The magnetization curve of the spin-(½, 1) Heisenberg comb

Each cell n ∈ ℤ has spins aₙ and bₙ of lengths ½ and 1 (ħ = 1), and

H = H₀ − h Sᶻ_total, with H₀ = Σₙ [aₙ·aₙ₊₁ + 0.75 aₙ·bₙ].

Bound M, the ground state's Sᶻ per cell, for h ≥ 0.

Bounds on energies, M and h are rounded outwards (lower ones down, upper ones up). Widths come from the printed bounds.

Let e(h) be the ground-state energy per cell. At h = 2, the translates of

K = 0.5 a₁·a₂ + 0.5 a₂·a₃ + 0.5 a₁·b₁ + 0.25 a₂·b₂ − 0.75 aᶻ₁ − aᶻ₂ − 0.25 aᶻ₃ − bᶻ₁ − bᶻ₂

add up to H. The lowest sectors of K begin at −1.816 for total Sᶻ = ½ (18 states), −2.652 for 3/2 (12), −2.6831 for 5/2 (5) and −2.375 for 7/2 (1). So e(2) ≥ −2.684.

Below, L ≤ e comes in the same way from clusters of up to seven spins, with the best added operator that cancels between translates. These are separate certificates, which are not printed, and L(2) = −2.615 improves on the bound from K. A matrix-product state with ⟨H₀⟩ ≤ ε and magnetization m (both rounded safely) gives e ≤ U = ε − hm, rounded up. Reversing all spins shows that M ≥ 0 for h > 0. A ground state at h is a trial state at h′, so (h′ − h)M ≤ U(h) − L(h′), and the best h′ on each side gives the last column. A cluster certificate proves M = 1.5 for h > 2.864.

h | ε | m | U | L | proved M
0 | −0.9112 | 0 | −0.9112 | −0.925 | within ±0.32
0.25 | −0.8549 | 0.5 | −0.9799 | −0.9899 | 0.21 to 0.61
0.5 | −0.7805 | 0.6698 | −1.1154 | −1.132 | 0.50 to 0.88
0.75 | −0.6649 | 0.8595 | −1.3095 | −1.335 | 0.71 to 1.03
1 | −0.5848 | 0.9524 | −1.5372 | −1.579 | 0.81 to 1.07
1.25 | −0.5234 | 1.0074 | −1.7826 | −1.829 | 0.89 to 1.11
1.5 | −0.4626 | 1.0517 | −2.0401 | −2.079 | 0.94 to 1.15
1.75 | −0.3924 | 1.0949 | −2.3084 | −2.339 | 0.97 to 1.20
2 | −0.3064 | 1.1407 | −2.5878 | −2.615 | 1.01 to 1.26
2.25 | −0.1957 | 1.1927 | −2.8792 | −2.908 | 1.08 to 1.30
2.5 | −0.0414 | 1.2575 | −3.1851 | −3.217 | 1.14 to 1.38
2.75 | 0.2231 | 1.3578 | −3.5108 | −3.529 | 1.20 to 1.46
3 | 0.625 | 1.5 | −3.875 | −3.875 | 1.5

The trial magnetization rises at every step of this grid until it saturates.

At h = 1.5, the rows 0.75 and 2 give (−1.335 + 2.0401)/0.75 ≤ M ≤ (−2.0401 + 2.615)/0.5. That interval depends on the cluster (a run of sites in the order a₁, b₁, a₂, …) as follows. The row a₁…a₃ beats the −2.684 of K on the same cluster, because K has only simple weights and no other added operator.

best of up to three clusters of each length, by the sum of both L | L(0.75) | L(2) | M(1.5) | width, as a part of saturation | time
a₁b₁a₂ | −1.596 | −2.81801 | 0.59 to 1.5 | 61% | 0.05 s
a₁…b₂ | −1.557 | −2.807 | 0.64 to 1.5 | 57% | 0.08 s
a₁…a₃ | −1.356 | −2.668 | 0.91 to 1.26 | 23% | 0.1 s
a₁…b₃ | −1.349 | −2.663 | 0.92 to 1.25 | 22% | 0.4 s
first table (up to 7 spins) | −1.335 | −2.615 | 0.94 to 1.15 | 14% | 0.9 s

The rounded table can't prove an exactly flat plateau, but it limits how wide one can be. A state of magnetization M has ⟨H₀⟩ ≥ L + hM for every row of the first table. To be a ground state it must lie at or below every trial energy, which is possible only between the fields listed here for chosen values of M.

M | ⟨H₀⟩ ≥ | lowest h | highest h
0 | −0.925 | 0 | (−0.8549 + 0.925)/0.5 ≤ 0.15
1/2 | −0.8649 | (−0.8649 + 0.9112)/0.5 ≥ 0.09 | (−0.7805 + 0.8649)/(0.6698 − 0.5) ≤ 0.50
1 | −0.579 | (−0.579 + 0.6649)/(1 − 0.8595) ≥ 0.61 | (−0.3064 + 0.579)/(1.1407 − 1) ≤ 1.94